Excited levels of a Coulomb, logarithmic and linear potential for bottom–charm mesons, bounded by tangent power laws

In the continuum in three dimensions, H = −0.4∇² + V(r), in GeV and GeV⁻¹, for a reduced mass of 1.25, with V(r) = −0.25/r + 0.2 ln r + 0.1r. A level (n,ℓ) has n radial nodes and angular momentum ℓ. Bound (0,5), (1,4), (2,3), (4,0), (1,5), (0,8), (6,0), (8,1) and (0,20), with errors relative to each level's kinetic energy.

Bounds are rounded outwards (lower ones down, upper ones up). Errors and gaps come from the printed numbers.

Here V′ = 0.05(5/r² + 4/r + 2) is positive, and V″ = −0.1(5 + 2r)/r³. If V is a convex function of h(r), each tangent c + a h lies below V and bounds every level from below, by min–max. Concavity gives upper bounds. Any contact radius t is valid. The tables round the best t, and give the tangent's a and c, the level in the potential a h, and the bound that results. Errors are measured from the middle of the node count's intervals, in the last table.

For h = −1/r, rV″ + 2V′ = 0.2/r + 0.2 is positive, so V is convex in h. Then a = 0.05(5 + 4t + 2t²) and c = 0.2(1 + t + ln(t)). The Coulomb levels give E ≥ c − 0.625a²/N², with N = n + ℓ + 1. This is best where t³V′ = 0.05t(5 + 4t + 2t²) equals 0.8N².
level | N | t | a | c | level of a h | lower | error
(0,5) | 6 | 5.9 | 4.911 | 1.7350 | −0.4187 | 1.316 | 10%
(1,4) | 6 | 5.9 | 4.911 | 1.7350 | −0.4187 | 1.316 | 29%
(2,3) | 6 | 5.9 | 4.911 | 1.7350 | −0.4187 | 1.316 | 45%
(4,0) | 5 | 5.1 | 3.871 | 1.5458 | −0.3746 | 1.171 | 80%
(1,5) | 7 | 6.6 | 5.926 | 1.8974 | −0.4479 | 1.449 | 25%
(0,8) | 9 | 7.9 | 8.071 | 2.1934 | −0.5026 | 1.690 | 7.3%
(6,0) | 7 | 6.6 | 5.926 | 1.8974 | −0.4479 | 1.449 | 84%
(8,1) | 10 | 8.6 | 9.366 | 2.3504 | −0.5483 | 1.802 | 82%
(0,20) | 21 | 14.5 | 24.175 | 3.6348 | −0.8283 | 2.806 | 3.3%

For h = r², rV″ − V′ = −0.75/r² − 0.4/r − 0.1 is negative, so V is concave in h. Then a = 0.025(5 + 4t + 2t²)/t³ and c = 0.025(−15/t − 4 + 2t + 8 ln(t)). The oscillator gives E ≤ c + M√(0.4a), with M = 4n + 2ℓ + 3. This is best where t³V′ = 0.05t(5 + 4t + 2t²) equals 0.2M².
level | M | t | a | c | level of a h | upper | error
(0,5) | 13 | 6.3 | 0.010956 | 0.5236 | 0.8606 | 1.385 | 5.9%
(1,4) | 15 | 7 | 0.009548 | 0.5856 | 0.9270 | 1.513 | 15%
(2,3) | 17 | 7.6 | 0.008595 | 0.6363 | 0.9968 | 1.634 | 21%
(4,0) | 19 | 8.3 | 0.0076943 | 0.6931 | 1.0541 | 1.748 | 33%
(1,5) | 17 | 7.6 | 0.008595 | 0.6363 | 0.9968 | 1.634 | 13%
(0,8) | 19 | 8.3 | 0.0076943 | 0.6931 | 1.0541 | 1.748 | 3.8%
(6,0) | 27 | 10.6 | 0.0057119 | 0.8668 | 1.2906 | 2.158 | 30%
(8,1) | 37 | 13.3 | 0.0043779 | 1.0544 | 1.5483 | 2.603 | 27%
(0,20) | 43 | 14.8 | 0.0038735 | 1.1536 | 1.6926 | 2.847 | 1.5%

For h = r, V″ = −0.1(5 + 2r)/r³ is negative, so V is concave in h. Then a = 0.05(5/t² + 4/t + 2) and c = 0.1(−5/t − 2 + 2 ln(t)). By scaling, E ≤ c + 0.4ε(2.5a)^(2/3), where ε is a node-count bound for −∇² + r.
level | ε | t | a | c | level of a h | upper | error
(0,5) | 6.4931 | 6.2 | 0.138762 | 0.08426 | 1.28229 | 1.3666 | 1.6%
(1,4) | 6.9993 | 6.7 | 0.13542 | 0.1058 | 1.3600 | 1.466 | 4.3%
(2,3) | 7.5047 | 7.2 | 0.13260 | 0.1254 | 1.4379 | 1.564 | 6.5%
(4,0) | 7.9442 | 7.7 | 0.13019 | 0.1433 | 1.5036 | 1.647 | 13%
(1,5) | 7.637 | 7.4 | 0.13159 | 0.1327 | 1.4558 | 1.589 | 3.4%
(0,8) | 8.3982 | 8.2 | 0.128108 | 0.15985 | 1.57250 | 1.7324 | 0.81%
(6,0) | 10.041 | 9.9 | 0.12275 | 0.2080 | 1.8273 | 2.036 | 10%
(8,1) | 12.4 | 12.4 | 0.117755 | 0.2632 | 2.1950 | 2.459 | 7.3%
(0,20) | 14.553 | 14.7 | 0.114762 | 0.30356 | 2.53224 | 2.8358 | 0.21%

A validated node count gives the true levels. They are shown with the gap between the best bounds above, the uncertified kinetic energy and mean radius, and the local power 1 + rV″/V′ there:
level | E between | envelope gap | ⟨T⟩ | ⟨r⟩ | power
(0,5) | 1.35975 and 1.35976 | 12% | 0.429 | 6.15 | 0.67
(1,4) | 1.4465 and 1.4466 | 33% | 0.456 | 6.68 | 0.70
(2,3) | 1.5326 and 1.5327 | 51% | 0.483 | 7.21 | 0.72
(4,0) | 1.5799 and 1.5800 | 93% | 0.512 | 7.61 | 0.73
(1,5) | 1.5723 and 1.5724 | 29% | 0.487 | 7.36 | 0.72
(0,8) | 1.72815 and 1.72816 | 8.1% | 0.525 | 8.18 | 0.75
(6,0) | 1.9711 and 1.9712 | 95% | 0.618 | 9.84 | 0.79
(8,1) | 2.4055 and 2.4056 | 89% | 0.737 | 12.4 | 0.84
(0,20) | 2.83403 and 2.83404 | 3.5% | 0.844 | 14.7 | 0.86

Of the eight steps between these levels in order of energy, the envelopes prove (4,0) < (0,8) and (8,1) < (0,20). Convexity in −1/r itself (Baumgartner–Grosse–Martin) puts (1,4) above (0,5) and (2,3) above (1,4), in fact by 0.087 and 0.086. Concavity in r² puts (2,3) below (1,5), in fact by 0.040.